15 free fermions in a hexomino

· A B C
D E F ·

A to F are unit squares. Spinless fermions fill the lowest 15 levels λₙ of the continuum −∇² in their union, which has hard walls. Bound each level and the total energy. Which level is sin πx sin πy?

Bounds are rounded outwards (lower ones down, upper ones up). Gaps and percentages come from the printed bounds.

With area 6, the Li–Yau bound on the sum is 2π×15²/6 ≥ 235.6. Cutting the region into rectangles, and freeing each side that isn't entirely wall, lowers every level. A rectangle's levels are π² times the sum of (half-waves/length)² along x and y:

piece | size | hard on | levels/π²
ABEF | 2×2 | bottom, top | 0 + (1/2)² = 1/4; (1/2)² + (1/2)² = 1/2; 0 + 1 = 1; (1/2)² + 1 = 5/4; 1 + (1/2)² = 5/4; 1 + 1 = 2; 0 + (3/2)² = 9/4; (1/2)² + (3/2)² = 5/2; (3/2)² + (1/2)² = 5/2; 1 + (3/2)² = 13/4; (3/2)² + 1 = 13/4; too high: 0 + 2² = 4
C | 1×1 | right, bottom, top | (1/2)² + 1 = 5/4; (3/2)² + 1 = 13/4; too high: (1/2)² + 2² = 17/4
D | 1×1 | left, bottom, top | (1/2)² + 1 = 5/4; (3/2)² + 1 = 13/4; too high: (1/2)² + 2² = 17/4

Hard partitions raise every level:

piece | size | levels/π²
ABEF | 2×2 | (1/2)² + (1/2)² = 1/2; (1/2)² + 1 = 5/4; 1 + (1/2)² = 5/4; 1 + 1 = 2; (1/2)² + (3/2)² = 5/2; (3/2)² + (1/2)² = 5/2; 1 + (3/2)² = 13/4; (3/2)² + 1 = 13/4; (1/2)² + 2² = 17/4; 2² + (1/2)² = 17/4; (3/2)² + (3/2)² = 9/2; 1 + 2² = 5; 2² + 1 = 5; too high: (3/2)² + 2² = 25/4
C, D | 1×1 | 1 + 1 = 2; 1 + 2² = 5; 2² + 1 = 5; too high: 2² + 2² = 8

Crouzeix–Raviart levels μₙ on triangles of diameter at most h give 1/λₙ ≤ 1/μₙ + (0.1893h)² (Liu). This proves λ₁₈ ≥ 48.4, which lets the Lehmann–Goerisch method turn 17 piecewise polynomial Ritz functions into lower bounds. Level by level, there are four lower bounds and two upper ones:

n | ≥ cut | ≥ enclosing 4×2 box | ≥ Liu | ≥ Lehmann | ≤ Ritz | ≤ partitioned
1 | 2.46 | 3.08 | 4.48 | 4.5064 | 4.5065 | 4.94
2 | 4.93 | 4.93 | 9.32 | 9.4059 | 9.4060 | 12.34
3 | 9.86 | 8.01 | 12.22 | 12.2921 | 12.2922 | 12.34
4 | 12.33 | 10.48 | 12.71 | 12.8082 | 12.8084 | 19.74
5 | 12.33 | 12.33 | 16.05 | 16.1539 | 16.1540 | 19.74
6 | 12.33 | 12.33 | 19.60 | 19.7392 | 19.7393 | 19.74
7 | 12.33 | 15.42 | 22.57 | 22.8533 | 22.8535 | 24.68
8 | 19.73 | 17.88 | 24.11 | 24.3872 | 24.3873 | 24.68
9 | 22.20 | 19.73 | 26.13 | 26.3857 | 26.3860 | 32.08
10 | 24.67 | 22.82 | 30.62 | 31.0663 | 31.0669 | 32.08
11 | 24.67 | 24.67 | 33.34 | 33.7811 | 33.7820 | 41.95
12 | 32.07 | 24.67 | 35.21 | 35.7936 | 35.7951 | 41.95
13 | 32.07 | 25.29 | 39.48 | 40.2789 | 40.2828 | 44.42
14 | 32.07 | 27.75 | 40.08 | 40.8544 | 40.8580 | 49.35
15 | 32.07 | 32.07 | 42.37 | 43.1969 | 43.2055 | 49.35

Below, bracketing sums the cut and partitioned columns, and the finer Liu row and the last row sum theirs. The other rows are separate runs. Rows with a polynomial degree use Lehmann–Goerisch and Ritz, on meshes that are plain or graded towards the re-entrant corners. Liu's totals are compared with the last upper bound.

method | size | total ≥ | total ≤ | gap/upper | time
bracketing | 3 and 3 pieces | 286 | 430 | 33% | –
Liu, h = 0.35 | 264 edges | 308.4 | – | 17% | 50 ms
Liu, h = 0.088 | 4512 edges | 368.2 | – | 1.4% | 0.6 s
degree 2 | 73 functions | no bound, as Ritz value 17 is 52.98 | 400.0 | – | 7 ms
degree 3 | 181 functions | 347 | 377 | 8.0% | 30 ms
degree 3, graded | 385 functions | 359 | 376 | 4.5% | 50 ms
degree 5, graded | 1701 functions | 373.503 | 373.524 | 0.0056% | 0.1 s

The function sin πx sin πy vanishes on every grid line, so 2π² = 19.739… is an exact level. Only the enclosure of λ₆ contains it, so it is that level, and simple. It has 6 nodal domains, which is all that Courant's theorem allows.